Onsager's bound for 70 line charges in an anisotropic harmonic trap

70 classical line charges (or point vortices) move in a plane: 50 of kind A (charge q = 1) and 20 of kind B (charge q = 8). A pair at distance r has the energy −qq′ ln r, and the trap gives each particle q(x² + 4y²)/2. Enclose the lowest energy E₀.

Bounds are rounded outwards (lower ones down, upper ones up). Gaps come from the printed bounds.

Onsager's idea is to smear each charge over a disc of radius a. By Newton's theorem that can only lower the repulsions, and it adds the self-energy q²(1/8 − ½ ln a). The result is a charged fluid, whose energy is convex in its density, so it can't lie below the fluid's equilibrium.

The fluid. A uniform ellipse with charge Q = 210 and semi-axes X, Y has the inner field 2Q(x/X, y/Y)/(X + Y). To cancel the trap it needs X(X + Y) = 420 and Y(X + Y) = 105. So (X + Y)² = 525, X = 18.3303 and Y = 4.5826. Its energy is Q²[3/8 − ½ ln((X + Y)/2)] = 44100[3/8 − ¼ ln(525/4)] = −37232.571.

Smearing also raises a particle's trap energy by (5/8)qa². The two costs are least at a² = (2/5)q, when the disc has the fluid's density, and then total q²(3/8 − ½ ln a). The table uses the unrounded a.
kind | a | cost each | cost in all
A | 0.6325 | 0.60407 | 30.204
B | 1.7889 | 5.38959 | 107.792
Subtracting 137.996 gives E₀ ≥ −37370.57.

The best of 300 numerical descents gives −37370.57 ≤ E₀ ≤ −37368.61. Smearing adds 133.0 to each of its second moments Σqx², which the table compares with the fluid's.
axis | fluid's edge | farthest particle | fluid's moment | crystal's | smeared crystal's
x | 18.33 | 16.47 | 17640 | 17501 | 17634
y | 4.58 | 4.15 | 1103 | 970.9 | 1104

Overlapping discs account for 11.4% of the gap (uncertified, from unrounded values): 35 AA pairs within 1.26, the closest at 0.98 (1.6%); 78 AB pairs within 2.42, the closest at 2.14 (4.8%) and 20 BB pairs within 3.58, the closest at 3.20 (5.0%). The rest is the smeared crystal's energy above the fluid's. Relative to Σq² = 1330, the gap is 0.15%. Other shapes, each at its best size, do no better:
smearing | lower bound | gap
hollow rings | −37434.8 | 5.0%
Gaussian clouds | −37396.3 | 2.1%
discs of one radius, 1.592 | −37422.3 | 4.0%